A ring of 24 squares around 1/10 of a flux quantum

· · A B · C D
· E F G H I J
K L M ○ N O ·
P Q ○ ○ ○ R ·
S T U V W X ·

A flux f = 1/10 threads the hole ○, and the lettered unit squares are field-free, with Neumann walls. Bound the lowest eigenvalue λ₁ of the continuum magnetic Laplacian.

Bounds, including those on the difference between two levels, are rounded outwards (lower ones down, upper ones up). Gaps and that difference come from the printed bounds.

For an upper bound, let ψ have constant modulus, and let its phase change only across the strips from the hole to the outside: R, U, V and W of length 1; BG, HN, NO and PQ of length 2; AFM and KLM of length 3. They cross at right angles in M and N, and add like resistors, to Σ1/length = 20/3, so λ₁ ≤ (π/5)²/(24×20/3) ≤ 0.00247.

From below, split ψ into its means on the squares and a remainder, which costs at least π². That gives 1/λ₁ ≤ 1/a + 1/π², where a is the lowest level of the squares' graph Laplacian, with the phase π/5 on TU. Less 0.00147, that matrix has these Gaussian pivots:

square | neighbours | diagonal | pivot
A | B F | 1.99853 | 1.999
B | A G | 1.99853 | 1.498
C | D I | 1.99853 | 1.999
D | C J | 1.99853 | 1.498
E | F L | 1.99853 | 1.999
F | A E G M | 3.99853 | 2.831
G | B F H | 2.99853 | 1.702
H | G I N | 2.99853 | 2.411
I | C H J O | 3.99853 | 2.916
J | D I | 1.99853 | 0.721
K | L P | 1.99853 | 1.999
L | E K M Q | 3.99853 | 2.867
M | F L | 1.99853 | 0.919
N | H O | 1.99853 | 1.439
O | I N R | 2.99853 | 1.217
P | K Q S | 2.99853 | 2.351
Q | L P T | 2.99853 | 1.699
R | O X | 1.99853 | 1.160
S | P T | 1.99853 | 1.390
T | Q S U | 2.99853 | 1.129
U | T V | 1.99853 | 1.112
V | U W | 1.99853 | 1.100
W | V X | 1.99853 | 1.089
X | R W | 1.99853 | 0.00022

All 24 are positive, so a > 0.00147 and λ₁ ≥ 0.00146. On Crouzeix–Raviart triangles of diameter h:

h | edges | Liu's bound | linear Ritz | gap/Ritz | time
1 | 162 | 0.00160 | 0.00198 | 19% | 20 ms
1/2 | 612 | 0.00169 | 0.00185 | 8.6% | 40 ms
1/4 | 2376 | 0.001738 | 0.001797 | 3.3% | 60 ms
1/8 | 9360 | 0.001755 | 0.001779 | 1.3% | 0.4 s

Given Liu's bound on a higher level, Lehmann–Goerisch with quartic elements encloses two.

f | graph bound | given | λ₁ | λ₂ | strips' bound
1/12 | 0.00101 | λ₃ ≥ 0.241 | 0.001228 to 0.001229 | 0.1296 to 0.1297 | π²/5760 ≤ 0.00172
1/10 | 0.00146 | λ₃ ≥ 0.244 | 0.001766 to 0.001767 | 0.1275 to 0.1276 | π²/4000 ≤ 0.00247
1/6 | 0.00407 | λ₃ ≥ 0.254 | 0.004869 to 0.004870 | 0.1167 to 0.1168 | π²/1440 ≤ 0.00686
1/4 | 0.00904 | λ₃ ≥ 0.27 | 0.01076 to 0.01077 | 0.1006 to 0.1007 | π²/640 ≤ 0.0155
1/3 | 0.0155 | λ₃ ≥ 0.283 | 0.01851 to 0.01852 | 0.08440 to 0.08441 | π²/360 ≤ 0.0275
5/12 | 0.0228 | λ₃ ≥ 0.293 | 0.02685 to 0.02686 | 0.07059 to 0.07060 | 5π²/1152 ≤ 0.0429
1/2 | 0.0270 | λ₃ ≥ 0.297 | 0.03138 to 0.03139 | 0.06418 to 0.06419 | π²/160 ≤ 0.0617

At f = 1/2 they avoid crossing by 0.0327 to 0.0329, and the lower quartic state has these probabilities, in percent and uncertified:

  ·   · 6.1 6.1   · 5.7 5.8
  · 5.6 5.8 5.8 5.4 5.3 5.6
4.7 5.0 5.4   ○ 4.7 4.1   ·
4.1 3.9   ○   ○   ○ 2.1   ·
3.6 2.8 1.2 0.2 0.2 0.8   ·